Borromean windows of AABC and its parts, in Yukawa wells

Particles move in the three-dimensional continuum at zero total momentum, with H = Σkᵢpᵢ² + gΣxᵢⱼ v(rᵢⱼ), p = −i∇ and v(r) = −exp(−r)/r. Here k = ħ²/2m is 1/4 for A, 1 for B and 1 for C, and x is 0 for AA, 1 for AB, 1 for AC and 0 for BC. Like particles are bosons. For AAB, AAC, ABC and AABC, numbered as written, bound the critical g above which H has negative spectrum. Which can be bound while none of their parts is?

Bounds are rounded outwards (lower ones down, upper ones up), which can only narrow a proved window. The table's ratios come from the printed bounds, and are also rounded outwards.

Counting nodes at zero energy shows that p² + gv first binds at g₀ ∈ [1.6798, 1.6799]. So a pair binds at g₀(kᵢ + kⱼ)/x, which is in [2.099, 2.100] for AB and [2.099, 2.100] for AC.
If the kinetic energy T is at least Σaᵢⱼpᵢⱼ², with each pᵢⱼ conjugate to rᵢⱼ, then H ≥ 0 for g ≤ g₀ min(a/x). The naive shares (kᵢ + kⱼ)/(number of bodies − 1) drop each pair's overall motion, and Hall and Post's (kᵢ + kⱼ)(mᵢ + mⱼ)/Σm do not. Better still, take a simplex with squared edges Dᵢⱼ, put (Dⱼₗ − Dᵢₗ)/2Dᵢⱼ of each spectator's pₗ into pᵢⱼ, match T whenever pᵢ = −pⱼ and the rest vanish, and tune D until a is nearly proportional to x. Shares and their equations are exact rationals, used unrounded, and decimals of a/x are rounded down. In the other direction, a trial state has negative energy above g = ⟨T⟩/⟨−Σxv⟩.

AAB. For AB, the naive a/x = 5/8 gives 1.049, and Hall and Post's 25/36 gives 1.166. Edges D₁₂ = 300 and D₁₃ = 301 give p₁₂ = (p₁ − p₂)/2 and p₁₃ = (p₁ − p₃)/2 + (1/602)p₂. Matching needs
a₁₂ + 0.4967 a₁₃ ≈ 0.5
(1/4) a₁₂ + 1.2517 a₁₃ ≈ 1.25
so T ≈ 0.004415 p₁₂² + 0.9978 (p₁₃² + p₂₃²). Now a/x ≥ 0.9977, and nothing binds up to 1.675. A Gaussian with ⟨r²⟩ ≈ (4.05, 4.05) has ⟨T⟩ ≤ 1.112 and ⟨Σxv⟩ ≤ −0.4102, so its energy is negative from g = 2.711.

AAC. For AC, the naive a/x = 5/8 gives 1.049, and Hall and Post's 25/36 gives 1.166. Edges D₁₂ = 300 and D₁₃ = 301 give p₁₂ = (p₁ − p₂)/2 and p₁₃ = (p₁ − p₃)/2 + (1/602)p₂. Matching needs
a₁₂ + 0.4967 a₁₃ ≈ 0.5
(1/4) a₁₂ + 1.2517 a₁₃ ≈ 1.25
so T ≈ 0.004415 p₁₂² + 0.9978 (p₁₃² + p₂₃²). Now a/x ≥ 0.9977, and nothing binds up to 1.675. A Gaussian with ⟨r²⟩ ≈ (4.05, 4.05) has ⟨T⟩ ≤ 1.112 and ⟨Σxv⟩ ≤ −0.4102, so its energy is negative from g = 2.711.

ABC. For AB and AC, the naive a/x = (5/8, 5/8) gives 1.049, and Hall and Post's (25/24, 25/24) gives 1.749. Edges D₁₂ = 34, D₁₃ = 34 and D₂₃ = 61 give p₁₂ = (p₁ − p₂)/2 + (27/68)p₃, p₁₃ = (p₁ − p₃)/2 + (27/68)p₂ and p₂₃ = (p₂ − p₃)/2. Matching needs
a₁₂ + (49/4624) a₁₃ + (1/4) a₂₃ = 5/4
(49/4624) a₁₂ + a₁₃ + (1/4) a₂₃ = 5/4
(3721/4624) a₁₂ + (3721/4624) a₁₃ + a₂₃ = 2
so T = (2312/1875) p₁₂² + (2312/1875) p₁₃² + (29/1875) p₂₃². Now a/x ≥ (1.233, 1.233), and nothing binds up to 2.071. A Gaussian with ⟨r²⟩ ≈ (4.05, 4.05, 7.28) has ⟨T⟩ ≤ 1.376 and ⟨Σxv⟩ ≤ −0.4102, so its energy is negative from g = 3.355.

AABC. For AB and AC, the naive a/x = (5/12, 5/12) gives 0.699, and Hall and Post's (5/8, 5/8) gives 1.049. Edges D₁₂ = 29, D₁₃ = 38, D₁₄ = 38 and D₃₄ = 58 give p₁₂ = (p₁ − p₂)/2, p₁₃ = (p₁ − p₃)/2 + (9/76)p₂ + (5/19)p₄, p₁₄ = (p₁ − p₄)/2 + (9/76)p₂ + (5/19)p₃ and p₃₄ = (p₃ − p₄)/2. Matching needs
a₁₂ + (841/2888) a₁₃ + (841/2888) a₁₄ = 1/2
(1/4) a₁₂ + (7985/5776) a₁₃ + (445/5776) a₁₄ + (1/4) a₃₄ = 5/4
(1/4) a₁₂ + (445/5776) a₁₃ + (7985/5776) a₁₄ + (1/4) a₃₄ = 5/4
(841/722) a₁₃ + (841/722) a₁₄ + a₃₄ = 2
so T = (2/845) p₁₂² + (722/845) (p₁₃² + p₂₃²) + (722/845) (p₁₄² + p₂₄²) + (8/845) p₃₄². Now a/x ≥ (0.8544, 0.8544), and nothing binds up to 1.435. A Gaussian with ⟨r²⟩ ≈ (3.09, 4.05, 4.05, 6.18) has ⟨T⟩ ≤ 1.906 and ⟨Σxv⟩ ≤ −0.8204, so its energy is negative from g = 2.324.

Sums of correlated Gaussians (their number and time in brackets) give upper bounds. A cluster also has negative spectrum once any part of it does, which gives the better upper bound 2.100 for ABC (from AB). The last column is the critical g relative to the g at which one of the cluster's pairs first binds, so it is at most 1.
cluster | critical g ≥ | ≤, small basis | ≤, large basis | ratio
AAB | 1.675 | 1.966 (8, 0.08 s) | 1.949 (32, 0.8 s) | [0.797, 0.929]
AAC | 1.675 | 1.966 (8, 0.09 s) | 1.949 (32, 0.8 s) | [0.797, 0.929]
ABC | 2.071 | 2.156 (8, 0.1 s) | 2.116 (32, 0.8 s) | [0.986, 1.000]
AABC | 1.435 | 1.803 (10, 0.2 s) | 1.773 (48, 4.7 s) | [0.683, 0.845]
AAB is bound with no bound part for 1.949 < g ≤ 2.099. AAC is bound with no bound part for 1.949 < g ≤ 2.099. For ABC no window below the pair's 2.099 is proved. AABC has negative spectrum before any pair does, but AAB is only excluded up to 1.675, so which of them binds first is undecided.